Inner projections for two electrons on a 4-sphere, with screened Coulomb repulsion

Two electrons on the surface of a 4-sphere in ℝ⁵ have H = −½(∇₁² + ∇₂²) + V, with V = 10/(0.25r + r³) along the chord r, for unit radius. E is the lowest level of symmetry ¹D°, whose states are functions of r times (x₁y₂ − x₂y₁)(z₁ − z₂) + (x₁z₂ − x₂z₁)(y₁ − y₂).

Bounds are rounded outwards (lower ones down, upper ones up). Gaps come from the printed numbers.

Write the state as f(r) times the free state with orbital momenta 1 and 2. On f, H = 7 + K + V, and means ⟨…⟩ have the weight r⁷(4 − r²)² on [0, 2]. Here Krᵏ = ¼k(k + 12) rᵏ − k(k + 6) rᵏ⁻², so Kr = −7/r + (13/4)r and Kr² = −16 + 7r². Its levels are 0, 7, 16, … ⟨Krᵏ⟩ = 0 and ⟨r⟩ = 640/429 give ⟨r⁻¹⟩ = 160/231, ⟨r²⟩ = 16/7, ⟨r³⟩ = 512/143, ⟨r⁴⟩ = 40/7, ⟨r⁵⟩ = 2048/221, ⟨r⁶⟩ = 320/21 and ⟨r⁷⟩ = 8192/323.

Schwarz's inequality gives V ≥ |g⟩⟨g|/⟨g²/V⟩ for any g. Choosing g = (K − ε)f makes this weaker repulsion solvable: it lifts as many of K's levels above ε as the quadratic form G = ⟨fg⟩ + ⟨g²/V⟩ has negative directions. Try f = 1 + (40/7)r, with Kf = −40/r + (130/7)r and 1/V = (0.25r + r³)/10:
⟨f²⟩ = ⟨1 + (80/7)r + (1600/49)r²⟩ = 1 + 51200/3003 + 25600/343 = 13638347/147147
⟨f Kf⟩ = ⟨−40/r − 1600/7 + (130/7)r + (5200/49)r²⟩ = −6400/231 − 1600/7 + 6400/231 + 83200/343 = 4800/343
⟨(0.25r + r³)f²⟩ = ⟨(1/4)r + (20/7)r² + (449/49)r³ + (80/7)r⁴ + (1600/49)r⁵⟩ = 160/429 + 320/49 + 229888/7007 + 3200/49 + 3276800/10829 = 145663328/357357
⟨(0.25r + r³)f Kf⟩ = ⟨−10 − (400/7)r − (495/14)r² − (9900/49)r³ + (130/7)r⁴ + (5200/49)r⁵⟩ = 67933750/357357
⟨(0.25r + r³)(Kf)²⟩ = ⟨400/r + (8600/7)r − (68575/49)r³ + (16900/49)r⁵⟩ = 64000/231 + 5504000/3003 − 2700800/539 + 2662400/833 = 35174400/119119.
So G ≈ 43.523 − 130.71ε + 40.761ε², negative from 0.377 to 2.829. Hence E − 7 ≥ 2.829.

At ε = 2.85, one level must be lifted:
f = 1 − 3.8r + 0.034r²
g = 26.6/r − 3.394 − 1.52r + 0.1411r²
⟨fg⟩ ≈ ⟨26.6/r − 104.474 + 12.2816r + 5.8017r² − 0.58786r³ + 0.0047974r⁴⟩ ≈ −56.5439
⟨g²/V⟩ ≈ ⟨17.689/r − 4.51402 + 69.0224r − 17.6105r² − 6.90066r³ + 1.7717r⁴ + 0.135759r⁵ − 0.0428944r⁶ + 0.00199092r⁷⟩ ≈ 56.5277.
G ≈ −0.0162 < 0, so E − 7 ≥ 2.85. Bazley's projection on 1, 2, 4, 8 and 16 of K's eigenfunctions gives 2.529, 2.826, 2.85053, 2.85092830 and 2.850928826.

Building f from the first n of 1, r, r², …, with Rayleigh–Ritz in the same, encloses E − 7. Gaps are relative to V's shift of this level, about 2.85.
n | lower | upper | gap | time
2 | 2.85071 | 2.85103 | 0.011% | 50 ms
3 | 2.85073 | 2.85102 | 0.010% | 10 ms
4 | 2.850881 | 2.850943 | 0.0022% | 20 ms
6 | 2.85092861 | 2.85092886 | 8.8×10⁻⁶% | 30 ms
8 | 2.850928817 | 2.850928833 | 5.6×10⁻⁷% | 40 ms
So, with Bazley's lower bound, 9.850928826 ≤ E ≤ 9.850928833.